Exactly solvable pieces for the SU(4) Heisenberg model on the triangle-decorated honeycomb lattice, J = (1, 1)

SU(4) spins, each with four colours, sit on the infinite honeycomb lattice with an extra site joined to both ends of every bond. Its 2D cell has five sites (A1, A2, B1 to B3), and A2(−1,0) is A2 shifted by (−1,0) cells. Each cell's nine bonds form two symmetry classes:
class 1, J₁ = 1: A1–A2, A1–A2(−1,0), A1–A2(0,−1) (original bonds, making a connected net)
class 2, J₂ = 1: A1–B1(0,−1), A1–B2, A1–B3(−1,0), A2–B1, A2–B2, A2–B3 (making a connected net)
H = Σ J Pᵢⱼ counts each bond once, and Pᵢⱼ swaps two sites' colours. Bound the ground-state energy per site, e.

Decimal bounds are rounded outwards (lower ones down, upper ones up). Gaps and percentages come from the printed numbers.

Let pₖ be the mean of ⟨P⟩ over class k. The classes have 3/5 and 6/5 bonds per site, so e = (3/5)p₁ + (6/5)p₂. An operator inequality on a small piece, averaged over its symmetry copies, constrains p₁ and p₂ in any state. Minimizing e under such constraints gives a lower bound. A piece's sites are numbered as listed. The sum C of all swaps within a set equals Σ (column − row) over the boxes of its Young diagram, which has at most four rows, and subsets' diagrams combine by the Littlewood–Richardson rule. Diagrams are given by row lengths, in the order of the C terms.

Single bonds allow −1 ≤ p₁, p₂ ≤ 1, so e ≥ −9/5, with the optimum p = (−1, −1).

Stars.
(a) On the four-arm star {A1, A2, B2, B1(0,−1), B3(−1,0)}, P₁₂+P₁₃+P₁₄+P₁₅ = C(1…5) − C(2…5) has minimum −3, at [2,1³] [2,1,1] (C = −5, −2), and next −2, for example at [2,2,1] [2,2] (C = −2, 0). Its bonds 1–2 (class 1) and 1–3, 1–4, 1–5 (class 2) give p₁ + 3p₂ ≥ −3, which the last optimum's −4 violates.
(b) On the six-arm star {A1, A2, B2, A2(−1,0), A2(0,−1), B1(0,−1), B3(−1,0)}, P₁₂+P₁₃+P₁₄+P₁₅+P₁₆+P₁₇ = C(1…7) − C(2…7) has minimum −3, at [2³,1] [2³] (C = −6, −3), [3,2,1,1] [3,2,1] (C = −3, 0) and [4,1³] [4,1,1] (C = 0, 3), and next −2. Its bonds 1–2, 1–4, 1–5 (class 1) and 1–3, 1–6, 1–7 (class 2) give 3p₁ + 3p₂ ≥ −3, which the last optimum's −6 violates.
By (a) and (b), e = (3/10)(p₁ + 3p₂) + (1/10)(3p₁ + 3p₂) ≥ −9/10 − 3/10 = −6/5, now at p = (0, −1).

Simplices gain nothing, as p = (0, −1) still satisfies the one inequality kept for these pieces: p₁ + 2p₂ ≥ −3, from equal weights on the triangle {A1, A2, B2}.

Pieces with weighted inner bonds.
(c) On the triangle {B1, A2, A1(0,1)}, 2(P₁₂+P₁₃) − P₂₃ = 2C(1…3) − 3C(2,3) has minimum −3, at [1³] [1,1] (C = −3, −1) and [2,1] [2] (C = 0, 1), and next 3, for example at [2,1] [1,1] (C = 0, −1). Its bonds 2–3 (class 1) and 1–2, 1–3 (class 2), counted with their weights, give −p₁ + 4p₂ ≥ −3, which the last optimum's −4 violates.
By (b) and (c), e = (6/25)(3p₁ + 3p₂) + (3/25)(−p₁ + 4p₂) ≥ −18/25 − 9/25 = −27/25, now at p = (−1/5, −4/5).

Trial states give upper bounds.
A group of n sites, antisymmetrized in n colours, has P = −1 inside. Between groups of n and m sites with s colours in common, ⟨P⟩ = s/(nm).
Colour {A1, B1(0,−1), B3(−1,0)} with 1,2,3, {A2, B1, B2} with 1,2,4, {A1(0,1), A2(0,1), B2(0,1)} with 1,3,4 and {B3(0,1)} with 2, and repeat by (1,0) and (1,−2). Then p₁ = (−1 + 4 × 2/9 + 1/3)/6 = 1/27 and p₂ = (6 × (−1) + 2 × 0 + 4 × 2/9)/12 = −23/54, so e ≤ −22/45 < −0.4888.
Colour {A1, A2(0,−1), B1(0,−1), B3(−1,0)} with 1,2,3,4, {A2, B2, B3} with 1,2,3, {B1, A1(0,1), B2(0,1), B3(−1,1)} with 1,2,3,4 and {A2(0,1), B1(0,1), A1(0,2), B2(0,2)} with 1,2,3,4, and repeat by (1,1) and (1,−2). Then p₁ = (2 × (−1) + 7 × 1/4)/9 = −1/36 and p₂ = (11 × (−1) + 7 × 1/4)/18 = −37/72, so e ≤ −19/30 < −0.6333.
Random colours have e = 9/20, and the second state gains 13/12 on that.

Each row keeps the pieces above it, except in the last column. Gaps run from the exact fractions above to the −19/30 of the second state, relative to that gain.
pieces added | inequalities kept for these pieces (the strongest for each left side) | e ≥ | gap | e ≥ from these and single bonds
single bonds | 4 | −1.8000 | 108% | −1.8000
stars | 7 | −1.2000 | 52% | −1.2000
simplices | 1 | −1.2000 | 52% | −1.8000
pieces with weighted inner bonds | 11 | −1.0800 | 41% | −1.8000
Of the inequalities kept in all rows together, 15 aren't printed above, as no bound in the table needs them.

So −1.0800 ≤ e ≤ −0.6333. The second state leaves slack 11/8 in (b) and 35/36 in (c). Multiplied by 6/25 and 3/25, that is 74% and 26% of the gap of 67/150. With e ≤ −19/30, single bonds and the lettered inequalities force −0.945 ≤ p₁ ≤ 0.297; −0.800 ≤ p₂ ≤ −0.055. Separable pairs have p₂ ≥ 0, so there are entangled bonds in class 2.

With unweighted pieces alone, the bound depends on the number of colours as follows:
colours | inequalities that decide | e ≥
2 | p₁ + 2p₂ ≥ 0 (triangle) | 0
3 | p₁ + 3p₂ ≥ −2 (four-arm star); 3p₁ + 3p₂ ≥ −2 (six-arm star) | −4/5
4 | p₁ + 3p₂ ≥ −3 (four-arm star); 3p₁ + 3p₂ ≥ −3 (six-arm star) | −6/5
5 | p₂ ≥ −1 (bond); 3p₁ + 3p₂ ≥ −4 (six-arm star) | −7/5
6 | p₂ ≥ −1 (bond); 3p₁ + 3p₂ ≥ −5 (six-arm star) | −8/5
8 | p₁ ≥ −1 (bond); p₂ ≥ −1 (bond) | −9/5